Building Bazley's bound for ¹A₁, ³B₂ and ¹B₂ in He₂H₂⁴⁺ (butterfly, R = 1.5 bohr)

Two electrons move in the continuum around fixed nuclei: two equilateral triangles of side R share the edge H(1)–H(2) and have their tips at He(1) and He(2), with a dihedral angle of 120°, where R = 1.5. In atomic units Ĥ = h₁ + h₂ + 1/r₁₂, with h = −∇²/2 − 1/r_H(1) − 1/r_H(2) − 2/r_He(1) − 2/r_He(2). Energies omit the nuclear repulsion, 1/1.5 + 4·2/1.5 + 4/2.25 ≈ 7.778. The point group is C2v, with H(1) at (0.75, 0, −0.43), H(2) at (−0.75, 0, −0.43), He(1) at (0, 1.13, 0.22) and He(2) at (0, −1.13, 0.22). In each of the sectors ¹A₁ (totally symmetric), ³B₂ (transforming like y) and ¹B₂, the levels are E₀ ≤ E₁ ≤ …, with each multiplet counted once. Which configurations carry the lower bound on E₀?

Bounds are rounded outwards (lower ones down, upper ones up). Gaps and percentages come from the printed numbers.

The states of h below −0.84 are counted by the eigenvalues above 1 of its Birman–Schwinger kernel. Expanding that in 2024 Sturmians, with a bound on the rest, shows that eigenvalue number 30 is at most 0.979, so there are only 29: 12×a₁ + 7×b₂ + 7×b₁ + 3×a₂. Gaussian orbitals |i⟩ approximate those, and 5×a₁ + 3×b₂ + 3×b₁ + a₂ more, marked °, allow for correlation. Bounds on their residuals prove h ≥ Σ eᵢ|i⟩⟨i| − 0.84(1 − P), where P projects on all 41. These are the main ones used below, with their radius about the centre of charge, their mean inverse distance from each kind of centre (which shows where they sit) and their e:

orbital | √⟨r²⟩ | ⟨1/r_H(1)⟩ | ⟨1/r_He(1)⟩ | e
1a₁ | 1.15 | 0.88 | 1.10 | −4.606
1b₂ | 1.34 | 0.68 | 1.32 | −4.078
2a₁ | 1.42 | 0.95 | 0.87 | −2.994
1b₁ | 1.46 | 1.00 | 0.63 | −2.908
3a₁ | 1.7 | 0.62 | 0.72 | −2.391
4a₁ | 2.3 | 0.52 | 0.52 | −2.021
2b₂ | 2.1 | 0.56 | 0.59 | −1.914
3b₂ | 2.8 | 0.41 | 0.52 | −1.707
9a₁ | 4.1 | 0.32 | 0.32 | −1.138
7b₂ | 4.8 | 0.26 | 0.30 | −0.980
15a₁° | 2.8 | 0.59 | 0.81 | −0.535
10b₂° | 3.0 | 0.51 | 0.94 | −0.315

Without repulsion a configuration has its bare energy, the sum of its e. A state with an electron outside P is only known to lie above −4.606 − 0.84 = −5.446, a ceiling on every bound from these orbitals. Bazley's projection restores part of the repulsion: by Cauchy–Schwarz, 1/r₁₂ is at least the operator that is (Q r₁₂ Q)⁻¹ on a set Q of configurations and 0 elsewhere, so that replacement lowers every level. A bound is set either by an eigenvalue of the matrix inside Q or by something left outside. Q starts from the lowest configuration. Each later step adds the lowest one outside if that holds the bound down, and otherwise the one that gains most at that step. The first few give a certificate: with their bare energies D on a diagonal and a rounded matrix M ≥ Q r₁₂ Q, completing squares in D + M⁻¹ − x leaves as many negative ones as there are eigenvalues below x. That is done with the exact M⁻¹ and shown rounded, without terms under 0.0005, and rounding M and x can leave it a little below the table's row for the same configurations. The conclusions use each table's last row, and not these short certificates.

¹A₁ has 17·18/2 (a₁⊗a₁) + 10·11/2 (b₂⊗b₂) + 10·11/2 (b₁⊗b₁) + 4·5/2 (a₂⊗a₂) = 273 configurations. From above, 128 correlated Gaussians give −8.4261, which leaves 0.7859 to recover from bare (1a₁)².

added to Q | its bare energy | bound set by | E₀ ≥ | recovered
(1a₁)² | −4.606 − 4.606 = −9.212 | Q's matrix | −8.535 | 86.1%
(1b₂)² | −4.078 − 4.078 = −8.156 | Q's matrix | −8.512 | 89.1%
1a₁ 4a₁ | −4.606 − 2.021 = −6.627 | Q's matrix | −8.499 | 90.7%
(2a₁)² | −2.994 − 2.994 = −5.988 | Q's matrix | −8.495 | 91.2%
(1b₁)² | −2.908 − 2.908 = −5.816 | Q's matrix | −8.491 | 91.7%
1a₁ 15a₁° | −4.606 − 0.535 = −5.141 | Q's matrix | −8.487 | 92.3%
1a₁ 9a₁ | −4.606 − 1.138 = −5.744 | Q's matrix | −8.482 | 92.9%
all 273 |  | Q's matrix | −8.454 | 96.4%

For the first three, with x = −8.5:

rows of M | rows of M⁻¹, to four decimals | diagonal of D + M⁻¹ − x
1.478  −0.473  −0.287 | 0.7623  0.2145  0.0881 | 0.0503
−0.473  1.667  0.035 | 0.2145  0.6604  0.0160 | 1.0044
−0.287  0.035  2.399 | 0.0881  0.0160  0.4271 | 2.3001

The quadratic form is about 2.300(v₃ + 0.038v₁ + 0.007v₂)² + 1.004(v₂ + 0.213v₁)² + 0.0014v₁². Outside Q nothing is below 1a₁ 2a₁ at −7.600, so E₀ ≥ −8.5, against the table's −8.499.

³B₂ has 17·10 (a₁⊗b₂) + 10·4 (b₁⊗a₂) = 210 configurations. From above, 128 correlated Gaussians give −8.1458, which leaves 0.5382 to recover from bare 1a₁ 1b₂.

added to Q | its bare energy | bound set by | E₀ ≥ | recovered
1a₁ 1b₂ | −4.606 − 4.078 = −8.684 | Q's matrix | −8.201 | 89.7%
1b₂ 3a₁ | −4.078 − 2.391 = −6.469 | Q's matrix | −8.192 | 91.4%
1b₂ 2a₁ | −4.078 − 2.994 = −7.072 | Q's matrix | −8.185 | 92.7%
1b₂ 4a₁ | −4.078 − 2.021 = −6.099 | Q's matrix | −8.181 | 93.5%
1a₁ 3b₂ | −4.606 − 1.707 = −6.313 | Q's matrix | −8.179 | 93.8%
1a₁ 10b₂° | −4.606 − 0.315 = −4.921 | Q's matrix | −8.177 | 94.2%
1a₁ 7b₂ | −4.606 − 0.980 = −5.586 | Q's matrix | −8.176 | 94.4%
all 210 |  | Q's matrix | −8.164 | 96.6%

For the first three, with x = −8.189:

rows of M | rows of M⁻¹, to four decimals | diagonal of D + M⁻¹ − x
2.08  −0.32  −0.29 | 0.5019  0.0745  0.0695 | 0.0069
−0.32  2.09  0.07 | 0.0745  0.4901  −0.0063 | 2.2101
−0.29  0.07  2.02 | 0.0695  −0.0063  0.5052 | 1.6222

The quadratic form is about 2.210(v₂ + 0.034v₁ − 0.003v₃)² + 1.622(v₃ + 0.043v₁)² + 0.0014v₁². Outside Q nothing is below 1a₁ 2b₂ at −6.520, so E₀ ≥ −8.189, against the table's −8.185.

¹B₂ has 17·10 (a₁⊗b₂) + 10·4 (b₁⊗a₂) = 210 configurations. From above, 128 correlated Gaussians give −7.6048, which leaves 1.0792 to recover from bare 1a₁ 1b₂.

added to Q | its bare energy | bound set by | E₀ ≥ | recovered
1a₁ 1b₂ | −4.606 − 4.078 = −8.684 | Q's matrix | −7.794 | 82.5%
1b₂ 2a₁ | −4.078 − 2.994 = −7.072 | Q's matrix | −7.774 | 84.3%
1a₁ 3b₂ | −4.606 − 1.707 = −6.313 | Q's matrix | −7.761 | 85.5%
1b₂ 4a₁ | −4.078 − 2.021 = −6.099 | Q's matrix | −7.751 | 86.5%
1a₁ 10b₂° | −4.606 − 0.315 = −4.921 | Q's matrix | −7.744 | 87.1%
1a₁ 7b₂ | −4.606 − 0.980 = −5.586 | Q's matrix | −7.736 | 87.8%
1b₂ 3a₁ | −4.078 − 2.391 = −6.469 | Q's matrix | −7.730 | 88.4%
all 210 |  | Q's matrix | −7.670 | 94.0%

For the first three, with x = −7.763:

rows of M | rows of M⁻¹, to four decimals | diagonal of D + M⁻¹ − x
1.124  −0.275  −0.244 | 0.9429  0.1513  0.0747 | 0.0219
−0.275  1.639  0.152 | 0.1513  0.6375  −0.0216 | 1.3285
−0.244  0.152  2.771 | 0.0747  −0.0216  0.3686 | 1.8186

The quadratic form is about 1.819(v₃ + 0.041v₁ − 0.012v₂)² + 1.328(v₂ + 0.115v₁)² + 0.0014v₁². Outside Q nothing is below 1a₁ 2b₂ at −6.520, so E₀ ≥ −7.763, against the table's −7.761.

Taking out of the full Q every configuration with an orbital of one symmetry lowers the bounds by:

orbitals | ¹A₁ | ³B₂ | ¹B₂
a₁ | 0.758 (to bare (1a₁)²) | 0.520 (to bare 1a₁ 1b₂) | 1.014 (to bare 1a₁ 1b₂)
b₂ | 0.028 | 0.520 (to bare 1a₁ 1b₂) | 1.014 (to bare 1a₁ 1b₂)
b₁ | 0.009 | 0.001 | 0.013
a₂ | 0.001 | 0.001 | 0.013

The full bounds took 40 s. In the vector that attains each (uncertified), the slack comes from the projected repulsion and from replacing h by e. Those two parts reach from the unrounded bound up to that vector's own true energy, and so need not add up to the gap to the Gaussians' upper bound. That gap is also given relative to the ionization energy (the ion's ground energy, from a separate trial function, less this level's upper bound: −4.601 + 8.426 = 3.825 for ¹A₁, −4.601 + 8.145 = 3.544 for ³B₂, −4.601 + 7.604 = 3.003 for ¹B₂).

sector | leading weights | true − projected repulsion | ⟨h₁ + h₂⟩ − bare | gap
¹A₁ | (1a₁)² 0.936, (1b₂)² 0.056, 1a₁ 4a₁ 0.0025 | 0.6977 − 0.6790 = 0.0187 | 0.0121 | 0.0279 (0.73%)
³B₂ | 1a₁ 1b₂ 0.994, 1b₂ 2a₁ 0.0025, 1b₂ 3a₁ 0.0015 | 0.5115 − 0.5089 = 0.0026 | 0.0153 | 0.0182 (0.51%)
¹B₂ | 1a₁ 1b₂ 0.963, 1b₂ 2a₁ 0.022, 1a₁ 3b₂ 0.0054 | 0.9972 − 0.9361 = 0.0611 | 0.0150 | 0.0652 (2.2%)